Stark shift of trans-crotonaldehyde at 50 kV/cm

Treat trans-crotonaldehyde (SMILES C/C=C/C=O), with the dihedral O–C–C–C near 180°, as a rigid rotor with principal axes a, b and c, ignoring nuclear spin and any torsion or inversion (whose tunnelling can average away a component of a real dipole). Its calculated dipole (B3LYP/def2-SVPD) is 4.16 D along the a axis and 0.97 D along the b axis. With no angular momentum about the field, a state is a function of the field's direction n = (x, y, z) in the frame (a, b, c). In GHz, with its rounded rotational constants, a coupling of 0.5034 per D·kV/cm and L = −i n×∇ on the unit sphere,

H = 32.9 L_x² + 2.16 L_y² + 2.06 L_z² − 105x − 24y.

Bound its lowest eigenvalue E, and how well 50 kV/cm orients the dipole. All claims are about this model, not about experiment.

Bounds, including derived ones and any figure marked "at least", are rounded outwards (lower ones down, upper ones up), and the field term's minimum is rounded down. Gaps and percentages come from the printed bounds.

The field term alone gives E ≥ −107.708. To use the kinetic energy, take Barta's bound E ≥ min Hψ/ψ with ψ = exp(k·n). The linear part of this local energy is (4.22k_x − 105)x + (34.96k_y − 24)y, when k_z = 0, and the rest is −32.9(n×k)_x² − 2.16(n×k)_y² − 2.06(n×k)_z². Cancelling the linear part, with k ≈ (24.9, 0.686, 0), proves E ≥ −1353, worse than before. The better choice k = (4.4, 0.43, 0) has

Hψ/ψ ≈ −86.432x − 8.967y − 0.381x² + 7.795xy − 39.882y² − 47.901z².

Add 47.91(x² + y² + z² − 1), which is zero, and complete the squares:

47.53(x + 0.082y − 0.9093)² + 7.709(y − 0.1219)² + 0.00919z² − 87.319.

Done in exact fractions, this gives E ≥ −87.32.

From above, k = (4.85, 0.46, 0) has |⟨n⟩| = coth 2|k| − 1/(2|k|) = 0.8973678, with |k| = 4.871766, and energy (0.8973678/4.871766)(2.11·4.85² + 17.48·0.46² − 105·4.85 − 24·0.46). Hence E ≤ −86.012.

For a convergent ladder, keep the spherical harmonics up to J, and within the rest replace the field term by its minimum, about −107.708. That lowers H and leaves only shell J + 1 coupled; higher shells lie above 2.06(J + 2)(J + 3) − 107.708. At J = 0 the coupled levels solve E = −105²/[3(−103.5 − E)] − 24²/[3(−72.7 − E)], the rest of shell 1 lies at −72.6, and the bound is the least of all these.

J | lower | Ritz (upper) | gap/|E| | time
0 | −133 | 0 | 155% | 6 ms
1 | −126 | −59 | 78% | 5 ms
2 | −114 | −77 | 43% | 7 ms
3 | −100 | −83 | 20% | 7 ms
4 | −88.1 | −85.5 | 3.0% | 7 ms
5 | −86.15 | −85.97 | 0.21% | 9 ms
6 | −86.039 | −86.027 | 0.014% | 10 ms
7 | −86.03264 | −86.03204 | 0.00070% | 10 ms
8 | −86.032384 | −86.032360 | 2.8×10⁻⁵% | 20 ms
9 | −86.032376 | −86.032374 | 2.3×10⁻⁶% | 30 ms

So the exponentials miss E by 1.5% from below and 0.024% from above, and the ladder passes them at J = 5 and J = 6. Second-order perturbation theory, −(105²/4.22 + 24²/34.96)/3 = −876, is too low by at least 780. Harmonic libration about the field, with quanta 21.07 and 28.18, gives half their sum less 107.708, or −83.08, too high by at least 2.9. Taken alone, the dipole along a gives [−85.020, −85.019] and the dipole along b gives [−5.1992, −5.1991]; their sum is too low by at least 4.1.

E is concave in the field, and its slope against the relative field is −√(105² + 24²)⟨cos⟩, for the angle between dipole and field. At 49.5 and 50.5 kV/cm it is at least −85.07427 and −86.99106, against at most −86.03237 midway. So (−85.07427 + 86.03237)/0.01 ≤ √(105² + 24²)⟨cos⟩ ≤ (−86.03237 + 86.99106)/0.01, and for trans-crotonaldehyde ⟨cos⟩ lies in [0.88953, 0.89009]. The last Ritz state has ⟨n⟩ = (0.893, 0.085, 0), uncertified, for a dipole along (0.975, 0.223, 0). The next eigenvalue of this H, 4.22 above E without a field, lies in [−49.52803, −49.52790] by the last row's matrices, which is 36.5043 to 36.5045 above it.

Gaps and ratios use the printed bounds unless stated. Intermediate decimals and uncertified values are each rounded from full precision, but the libration estimate uses the printed ones. The comparisons with E use the table's best bounds, which are tighter than the worked exponentials'.